Closed-walk bounds for the Kitaev model on a modulated square-octagon lattice, K = (2, 3, 3, 1)

Spins 1/2, with their three Pauli matrices Γ, sit on an infinite square-octagon lattice with a periodic pattern of couplings. Its 2D cell has four sites (A1, A2, B1, B2), and B1(0,−1) is B1 shifted by (0,−1) cells. Each cell's six bonds form four symmetry classes:
class 1, K₁ = 2: A1–A2 (making dimers)
class 2, K₂ = 3: A1–B2, A2–B1 (making dimers)
class 3, K₃ = 3: B1–B2 (making dimers)
class 4, K₄ = 1: A1–B1(0,−1), A2–B2(−1,0) (making dimers)
A site uses a different Γ for each of its bonds in H = Σ K ΓᵢΓⱼ. Bound the ground-state energy per site, e, without assuming a flux sector.

Bounds are rounded outwards (lower ones down, upper ones up), and any percentage after “over” down. Gaps come from the printed bounds.

Kitaev's mapping turns H into free Majorana fermions with conserved bond signs uᵢⱼ = −uⱼᵢ = ±1. For the best signs, e = −⟨|ε|⟩/2, averaged over the eigenvalues ε of Mᵢⱼ = iKuᵢⱼ. Row sums show |ε| ≤ 7. The moments μₙ = ⟨εⁿ⟩ count closed walks, and odd loops cancel against their reverses. Let w₁, w₂ be the mean product of iu around these loops, from −1 (π flux) to 1:
w₁: A1–A2–B1–B2, one square a cell
w₂: A1–B2–A2(1,0)–A1(1,0)–B1(1,−1)–A2(1,−1)–B2(0,−1)–B1(0,−1), one octagon a cell
With ΣK² = 14 at A1 and 19 at B1,
  μ₂ = 33/2
  μ₄ = 853/2 + 108w₁
  μ₆ = 24957/2 + 5670w₁
  μ₈ = 785333/2 + 238032w₁ + 216w₂

Cauchy–Schwarz gives e ≥ −√μ₂/2 ≥ −2.0311. An even polynomial that touches t = |ε| from above at 3 and 5 uses more:
  17775 + 3811t² − 83t⁴ + t⁶ − 15360t = (t − 3)²(t − 5)²(79 + 16t + t²) ≥ 0.
Averaging gives 15360⟨|ε|⟩ ≤ 115471/2 − 3294w₁, which is at most 122059/2, at w₁ = −1. So e ≥ −122059/61440 > −1.9867.

For a trial sector, take u = 1 along each bond as listed, but −1 on A1–B1(0,−1), repeated in every cell. Then w₁ = −1 and w₂ = −1, and this sector has μ₄ = 637/2 and μ₆ = 13617/2. Hölder's inequality gives e ≤ −√(μ₂³/μ₄)/2 ≤ −1.8777, and polynomials under |ε| of degree 8, 12, 16 and 60 give −1.9782, −1.9844, −1.9851 and −1.9851. An uncertified band sum is −1.9852.

Any even polynomial above |ε| on [0, 7] bounds e from below once every loop is given its worst flux. A linear program picks one of each degree, and Sturm's theorem checks it. The last two columns describe the uncertified optimum, and like the gap they use the loop relations.
degree | loop types | e ≥ | with loop relations | relative gap to −1.9851 | touches at t | w₁, w₂
2 | 0 | −2.0311 | −2.0311 | 2.3% | 4.1 | –
4 | 1 | −2.0069 | −2.0069 | 1.1% | 3.9, 7.0 | −1
6 | 1 | −1.9863 | −1.9863 | 0.060% | 3.2, 4.9 | −1
8 | 2 | −1.9859 | −1.9859 | 0.040% | 3.1, 4.8, 7.0 | −1, −1
10 | 6 | −1.9853 | −1.9853 | 0.010% | 3.0, 4.2, 5.0 | −1, −1
12 | 10 | −1.9853 | −1.9853 | 0.010% | 3.0, 4.1, 5.0, 7.0 | −1, −1
14 | 19 | −1.9853 | −1.9852 | 0.0050% | 2.9, 3.5, 4.6, 5.1 | −1, −1
16 | 51 | −1.9853 | −1.9852 | 0.0050% | 2.9, 3.5, 4.6, 5.1, 7.0 | −1, −1
18 | 120 | −1.9853 | −1.9852 | 0.0050% | 2.8, 3.3, 4.1, 4.2, 4.7, 4.8, 5.1 | −1, −1
The 9162 loop relations at degree 18 are among the linear inequalities that follow when two loops' signs fix that of a third.

The best lower bound is the table's entry for degree 14 with loop relations, from a separate polynomial that isn't printed. So −1.9852 ≤ e ≤ −1.9851. At degree 18 with the loop relations, w₁ ≥ −0.99 would force e ≥ −1.9836, so over 99% of those squares have π flux; and w₂ ≥ −0.35 would force e ≥ −1.9850, so over 67% of those octagons have π flux.